The hyperfine ground state of a vacancy with 15 nuclei

A spin 1, S₁, has H = Σ A S₁·I (model values, MHz) with 6 × ¹⁴N (I = 1, A = 3), 3 × ¹⁴N (I = 1, A = 1), 3 × ¹⁴N (I = 1, A = −30) and 3 × ¹¹B (I = 3/2, A = −60). Bound the lowest energy E₀.

Bounds are rounded outwards (lower ones down, upper ones up), term by term in the sums for δ. Errors come from the printed bounds.

E₀ is at least the sum of the minima of H's parts, and for spins a ≤ b a dot product lies between −a(b+1) and ab. Nucleus by nucleus, E₀ ≥ −6×3×1×(1 + 1) − 3×1×1×(1 + 1) − 3×30×1×1 − 3×60×1×(3/2) = −402.

Call the groups' total spins S₂ to S₅. A star of bonds has no sign problem, so by Perron–Frobenius the ground state has each at its largest size, K = 6×1 = 6 for S₂, 3×1 = 3 for S₃, 3×1 = 3 for S₄ and 3×3/2 = 9/2 for S₅. Lieb–Mattis gives its total spin, S = |6 + 3 − 3 − 9/2 − 1| = 1/2. The collinear state gives E₀ ≤ −1×(3×6 + 1×3 + 30×3 + 60×9/2) = −381, and group by group E₀ ≥ −3×1×(6 + 1) − 1×1×(3 + 1) − 30×1×3 − 60×1×(9/2) = −385.

Slice the couplings into nested layers, each with one coupling to a sum of spins S(…):
  2 S₁·S₂ ≥ −2×1×(6 + 1) = −14
  S₁·S(2,3) ≥ −1×1×(9 + 1) = −10
  −30 S₁·S₄ ≥ −30×1×3 = −90
  −60 S₁·S₅ ≥ −60×1×(9/2) = −270
So E₀ ≥ −384.

The negative couplings give at least −360, and the positive ones can be treated better. Split S₁ into 2 spins 1/2, and minimize each alone. For spin 1/2 and A > 0 the ground state has every group up and the central spin down, mixed with single flip-flops. Its energy is −ΣAK/2 − δ, where the secular equation reads δ = Σ A²K/(2ΣAK + 2δ − A). Here 2ΣAK = 42 and A²K = 3²×6 = 54, 1²×3 = 3. The right side falls with δ, so upper and lower bounds alternate, starting from half the largest A:
  δ ≤ 1.5 gives δ ≥ 54/42 + 3/44 ≥ 1.285 + 0.068 = 1.353
  δ ≥ 1.353 gives δ ≤ 54/41.706 + 3/43.706 ≤ 1.295 + 0.069 = 1.364
So E₀ ≥ −360 − 2×(42/4 + 1.364) = −383.728.

From above, couple spins of sizes a and b to c (a ⊗ b → c), step by step. In a coupled state Sᵢ acts as gᵢS(X) (projection theorem), with g = 1 at first. Joining X to Y adds the energy G times the product S(X)·S(Y), where G = Σ A gᵢgⱼ over the bonds between them:
  Align S(1,4,5) to 17/2: g = 2/17 for spin 1, 6/17 for spin 3 and 9/17 for spin 9/2, inner bonds −30×3 − 60×4.5 = −360.
  Align S(2,3) to 9: g = 1/3 for spin 3 and 2/3 for spin 6.
  S(1,4,5) with S(2,3), 17/2 ⊗ 9 → 1/2: product (0.75 − 80.75 − 90)/2 = −85, G = 3×(2/17)×(2/3) + 1×(2/17)×(1/3) = 14/51, energy −70/3.
So E₀ ≤ −360 − 70/3 = −1150/3, with S = 1/2.

Diagonalizing 1294 states certifies −383.385 ≤ E₀ ≤ −383.384 MHz. Measured from the upper end, and relative to the 2.384 that it gains below the collinear state, the errors are 781% for nuclei, 68% for groups, 26% for layers, 14% for δ and 2.1% for the coupled state. At total Sᶻ = 1/2, ⟨Sᶻ⟩ ≈ −0.320 for S₁, 1.973 for S₂, 1.257 for S₃, −0.965 for S₄ and −1.444 for S₅, which add up to it apart from rounding.